Consistent marginals for the spin-(1, ½) Heisenberg asymmetric sawtooth chain

Each cell n ∈ ℤ has spins aₙ and bₙ of lengths 1 and ½ (ħ = 1), and

H = Σₙ [aₙ·bₙ + 0.75 bₙ·aₙ₊₁ + 1.5 aₙ·aₙ₊₁].

Bound the ground-state energy per cell, e, by requiring a cluster's density matrix to look translation invariant.

Gaps and percentages come from the printed, rounded numbers, unless stated otherwise.

On the consecutive sites a₁, b₁, a₂, b₂, a₃, b₃, a₄ (written a₁…a₄), sharing each term equally among its copies gives

K = (1/3) (a₁·b₁ + a₂·b₂ + a₃·b₃) + (1/4) (b₁·a₂ + b₂·a₃ + b₃·a₄) + (1/2) (a₁·a₂ + a₂·a₃ + a₃·a₄),

whose translates add up to H. The lowest sectors of K begin at −2.519 for total spin ½ (30 multiplets), −2.418 for 3/2 (42) and −1.968 for 5/2 (34). So e ≥ −2.519 (bounds are verified and rounded outwards). Averaged over translations, the true state has the same reduced density matrix (marginal) on a₁…a₃ and a₂…a₄, and minimizing ⟨K⟩ under that condition raises the bound to −2.399. To see what matters, each row below requires one more operator to have the same mean on all its copies in the cluster. Each was picked for its gain and simplicity, from up to 13 tried at that step.

operator | copies' means in the previous optimal density matrix | e ≥ | part of the full gain so far | lost if only this row is dropped (from unrounded values)
aₙ·bₙ | −0.92, −0.76, −0.15 | −2.481 | 32% | 56%
aₙ·aₙ₊₁ | −1.54, −1.04, −1.58 | −2.434 | 71% | 57%
{bₙ·aₙ₊₁, aₙ₊₁·aₙ₊₂} (anticommutator) | −0.77, −1.22 | −2.418 | 84% | under 0.1%
aₙ·aₙ₊₂ | 0.905, 0.835 | −2.410 | 91% | 13%
bₙ·aₙ₊₂ | −0.27, −0.39 | −2.404 | 96% | 6%
bₙ·bₙ₊₁ | −0.22, −0.37 | −2.401 | 98% | 2%

The multipliers of these conditions add terms that cancel between translates. Rounded, they give the certificate

K′ = 0.1 a₁·b₁ + 0.52 a₂·b₂ + 0.38 a₃·b₃ + 0.24 b₁·a₂ + 0.27 b₂·a₃ + 0.24 b₃·a₄ + 0.46 a₁·a₂ + 0.74 a₂·a₃ + 0.3 a₃·a₄ − 0.02 {b₁·a₂, a₂·a₃} + 0.02 {b₂·a₃, a₃·a₄} + 0.22 a₁·a₃ − 0.22 a₂·a₄ + 0.18 b₁·a₃ − 0.18 b₂·a₄ + 0.04 b₁·b₂ − 0.04 b₂·b₃.

The lowest sectors of K′ begin at −2.403 for total spin ½, −2.404 for 3/2 and −2.251 for 5/2. So e ≥ −2.404. The last row's −2.401 uses the multipliers before rounding, and the full −2.399 uses all the conditions, in separate certificates.

Matrix-product states of bond dimension χ give e ≤ −2.207 (χ = 2), −2.281 (χ = 4), −2.303 (χ = 8), −2.307 (χ = 16) and −2.309 (χ = 32). The best product state found has −1.625, so the correlation energy is about 0.684. The table's three lower bounds impose no condition, equal means for the terms of H, and equal marginals. The gap from the third to −2.309 is given relative to the correlation energy.

best cluster tried of each length | states | no condition | terms of H | marginals | gap | time
a₁b₁a₂ | 18 | −3.047 | −3.047 | −3.047 | 108% | 0.06 s
a₁…b₂ | 36 | −3.157 | −3.047 | −3.047 | 108% | 0.06 s
a₁…a₃ | 108 | −2.622 | −2.439 | −2.439 | 19% | 0.1 s
b₁…a₄ | 216 | −2.808 | −2.438 | −2.432 | 18% | 0.1 s
a₁…a₄ | 648 | −2.519 | −2.420 | −2.399 | 13% | 0.3 s
a₁…b₄ | 1296 | −2.579 | −2.420 | −2.399 | 13% | 0.4 s
a₁…a₅ | 3888 | −2.461 | −2.367 | −2.342 | 4.8% | 5 s

Hence −2.342 ≤ e ≤ −2.309. The lower bound comes from the marginals on a₁…a₅, by a separate certificate that is not printed. On a₁…a₅, operators outside H close 43% of the gap left at −2.367.

uncertified mean | optimum on 7 spins | on 9 | trial state
aₙ·bₙ | −0.732 | −0.765 | −0.743
bₙ·aₙ₊₁ | 0.444 | 0.446 | 0.405
aₙ·aₙ₊₁ | −1.333 | −1.274 | −1.246
{bₙ·aₙ₊₁, aₙ₊₁·aₙ₊₂} | −1.014 | −0.975 | −0.844
aₙ·aₙ₊₂ | 0.907 | 0.789 | 0.690
bₙ·aₙ₊₂ | −0.397 | −0.375 | −0.290
bₙ·bₙ₊₁ | −0.357 | −0.322 | −0.269

The optimum has entropy 1.00 bits on a₁…a₄ but 2.20 on a₁…a₃, a drop that no translation-invariant state can have. On a₁…a₅ the drop is 0.58 bits.

With coefficient g on O = aₙ·aₙ₊₁, equal marginals within a₁…b₄ and freshly optimized trial states with χ ≤ 16 give:

g | e ≥ | e ≤ | product state | gap | ⟨O⟩ at the optimum | in the trial state
0.375 | −1.187 | −1.170 | −0.641 | 3.2% | −0.764 | −0.655
0.75 | −1.515 | −1.469 | −0.906 | 8.2% | −0.982 | −0.933
1.5 | −2.399 | −2.307 | −1.625 | 13% | −1.333 | −1.245
2.25 | −3.451 | −3.283 | −2.375 | 19% | −1.447 | −1.337
3 | −4.550 | −4.298 | −3.125 | 21% | −1.477 | −1.367